A moment bootstrap for the Hubbard model of poly(vinylidene amine)

An infinite chain of C2H3N units is modelled by one π orbital on each of the sites A, B (carbon); C (NH). Each cell's bonds, with the far end's cell offset in brackets, are of two types:
  α: A–B, with t = 2.6
  β: A–C, C–A(1), with t = 2.1
Coordination numbers are 3 for A, 1 for B, and 2 for C.

  H = −Σ_bonds t T_ij + Σ_sites [(U/2) q_i² + ε q_i],

with T_ij = Σ_σ (c†_iσ c_jσ + h.c.) and q_i = n_i − Z_i. Here U = 4; ε = 0, Z = 1 on A and B; ε = −1, Z = 2 on C. Energies are in eV. There are n = 4/3 electrons per site, or 4 per cell, and e is the ground-state energy per site. Which families of operators raise the lower bound on e most?

Bounds on e are rounded outwards (lower ones down, upper ones up). Gaps and percentages come from the rounded bounds.

For any operators O_a, the matrix ⟨O_a† O_b⟩ is positive semidefinite. The expectation values (moments) of a ground state averaged over the symmetries of H obey this. So the least energy of all symmetric moments that do, and that have the given density, is a lower bound, which a sum of squares certifies. Sites are named by position, so B1 is site B of cell 1. The equations of motion
  [c↑(A1), H] = −2.1 [c↑(C0) + c↑(C1)] + 4(n↓(A1) − ½) c↑(A1) − 2.6 c↑(B1),
  [c↑(B0), H] = −2.6 c↑(A0) + 4(n↓(B0) − ½) c↑(B0),
  [c↑(C0), H] = −2.1 [c↑(A0) + c↑(A1)] − 5 c↑(C0) + 4(n↓(C0) − ½) c↑(C0)
suggest which O to try.

Positive density matrices on single bonds, kept throughout, give e ≥ −2.068178. At that optimum the amplitudes g = ⟨c†_i↑ c_j↑⟩ around site A have Σg² = 0.396² + 2 × 0.280² ≈ 0.314, above Pauli's limit ⟨n↑⟩(1 − ⟨n↑⟩) = 0.486 × 0.514 ≈ 0.250. Operators are taken from windows: those of radius 0 to 4, counted in bonds, around the site C0 hold 1, 3, 7, 9 and 13 sites. Taking as O every c_i and c†_i in the largest window gives −1.737182. That optimum has Σg² = 0.398² + 2 × 0.176² ≈ 0.220. The site is empty, spin up, spin down or doubly occupied with probabilities 0.139, 0.3545, 0.3545 and 0.152, for which Cauchy–Schwarz allows 0.3545(√0.139 + √0.152)² ≈ 0.206, so no state has these moments. Adding b_iσ = (2n_i,−σ − 1)c_iσ gives −1.655300. With windows of radius 0, 1, 2, 3 and 4 this bound is −2.068178, −1.975544, −1.663786, −1.657384 and −1.655300.

Upper bounds come from trial states. Uncorrelated sites, filled at random so as to minimize just the on-site terms, have energy 0. A Hartree–Fock state with no appreciable local spins and about equal densities on equivalent sites gives e ≤ −1.544111. Matrix-product states of bond dimension 16 and 40 give e ≤ −1.637634 and −1.637882. A gap is the distance from a lower bound to −1.637882, relative to the energy 1.637882 gained over the uncorrelated sites.

Each round now tries every remaining family and keeps the best. One-site operators fill the window of radius 3, and the others that of radius 2, which has 6 bonds. Here a pair i, j is a bond; a triple i, j, k is any three connected sites; l is two bonds from i; ñ_i = n_i − 1; S is the spin. Adjoints and all spin components are included. The 4-site ρ is the density matrix of the sites C0 A1 B1 C1. A ground state also has ⟨[H, O]⟩ = 0, which is tried for number-conserving O of low degree whose equation needs no new moments. Each entry is the rise of the rounded lower bound, in percent of the distance 0.017418 from −1.655300 to the upper bound, and 0 stands for anything under 0.05.
family | new moments at first | round 1 | round 2 | round 3 | round 4 | round 5 | round 6
{n_i, n_i², S_i, c†_i c_j} | 128 | 7.3 | 0.1 | 0.1 | 0 | 0.1 | 0
{c_i c_i, c_i c_j} | 43 | 0.4 | 0 | 1.4 | 0.3 | 0.1 | 0.1
ñ_i c_j | 114 | 55.4 | 8.4 | 4.6 | kept | kept | kept
S_i c_j | 132 | 77.2 | kept | kept | kept | kept | kept
c†_i c_j c_j | 113 | 57.4 | 11.2 | kept | kept | kept | kept
ñ_i ñ_j | 11 | 0 | 0 | 0 | 0 | 0 | 0
S_i b_j | 132 | 50.2 | 9.9 | 2.9 | 1.6 | 1.1 | 0.4
ñ_i b_j | 114 | 28.6 | 2.2 | 1.5 | 1.1 | 0.6 | 0.2
c_i c_j c_k | 91 | 0 | 0 | 0 | 0 | 0.1 | 0
c†_i c_l | 48 | 0 | 0 | 0 | 0 | 0 | 0
ñ_i c_l | 150 | 12.7 | 0.4 | 0.4 | 0.9 | 1.1 | 0.4
S_i c_l | 174 | 21.9 | 6.7 | 3.9 | 2.5 | kept | kept
4-site ρ | 491 | 59.9 | 9.6 | 3.6 | 2.3 | 1.4 | kept
⟨[H, O]⟩ = 0 | 0 | 21.9 | 0.8 | 0.8 | 1.1 | 0.5 | 0.5
Once c†_i c_j c_j is in, the gain from {c_i c_i, c_i c_j} grows from 0% to 1.4%. Once ñ_i c_j is in, the gain from ñ_i c_l grows from 0.4% to 0.9%. Most of what 4-site ρ offered in round 1 is also supplied by S_i c_j. Most of what ñ_i c_j offered in round 1 is also supplied by S_i c_j.

In the ladder each row adds to those above it. The last columns are some uncertified means at one optimum. Sums and limits use their unrounded values.
added | moments | largest matrix | seconds for this solve alone | lower bound | gap | q_i² on A | q_i² on B | q_i² on C | T_ij on α | T_ij on β | Σg² | its Cauchy–Schwarz limit
bonds only | 26 | 4 | <0.1 | −2.068178 | 26% | 0.365 | 0.462 | 0.332 | 1.585 | 1.121 | 0.314 | 0.231
c_i | 46 | 13 | <0.1 | −1.737182 | 6.1% | 0.291 | 0.343 | 0.207 | 1.591 | 0.706 | 0.220 | 0.206
b_i | 96 | 26 | 0.1 | −1.655300 | 1.1% | 0.363 | 0.346 | 0.186 | 1.675 | 0.615 | 0.223 | 0.231
S_i c_j | 228 | 38 | 0.3 | −1.641849 | 0.24% | 0.375 | 0.365 | 0.183 | 1.695 | 0.605 | 0.225 | 0.234
c†_i c_j c_j | 374 | 50 | 0.6 | −1.639898 | 0.12% | 0.376 | 0.368 | 0.182 | 1.699 | 0.602 | 0.226 | 0.235
ñ_i c_j | 554 | 62 | 1 | −1.639100 | 0.074% | 0.376 | 0.369 | 0.182 | 1.701 | 0.601 | 0.226 | 0.235
S_i c_l | 866 | 76 | 3 | −1.638668 | 0.048% | 0.376 | 0.370 | 0.182 | 1.702 | 0.600 | 0.226 | 0.235
4-site ρ | 1265 | 76 | 10 | −1.638423 | 0.033% | 0.376 | 0.370 | 0.182 | 1.703 | 0.599 | 0.226 | 0.235
⟨[H, O]⟩ = 0 | 1265 | 76 | 10 | −1.638339 | 0.028% | 0.377 | 0.370 | 0.182 | 1.703 | 0.599 | 0.226 | 0.235
all the others at once | 2374 | 114 | 27 | −1.638210 | 0.020% | 0.377 | 0.370 | 0.182 | 1.704 | 0.599 | 0.226 | 0.235

From the bound −1.638339 after round 6, leaving out c_i costs 0.014613; b_i costs 0.002127; S_i c_j costs 0.000552; ñ_i c_j costs 0.000267; c†_i c_j c_j costs 0.000256; 4-site ρ costs 0.000242; S_i c_l costs 0.000193; ⟨[H, O]⟩ = 0 costs 0.000084.

Result: −1.638210 ≤ e ≤ −1.637882 eV, a gap of 0.020%. The best mean-field energy found, −1.544111, is too high by 0.093771 to 0.094099.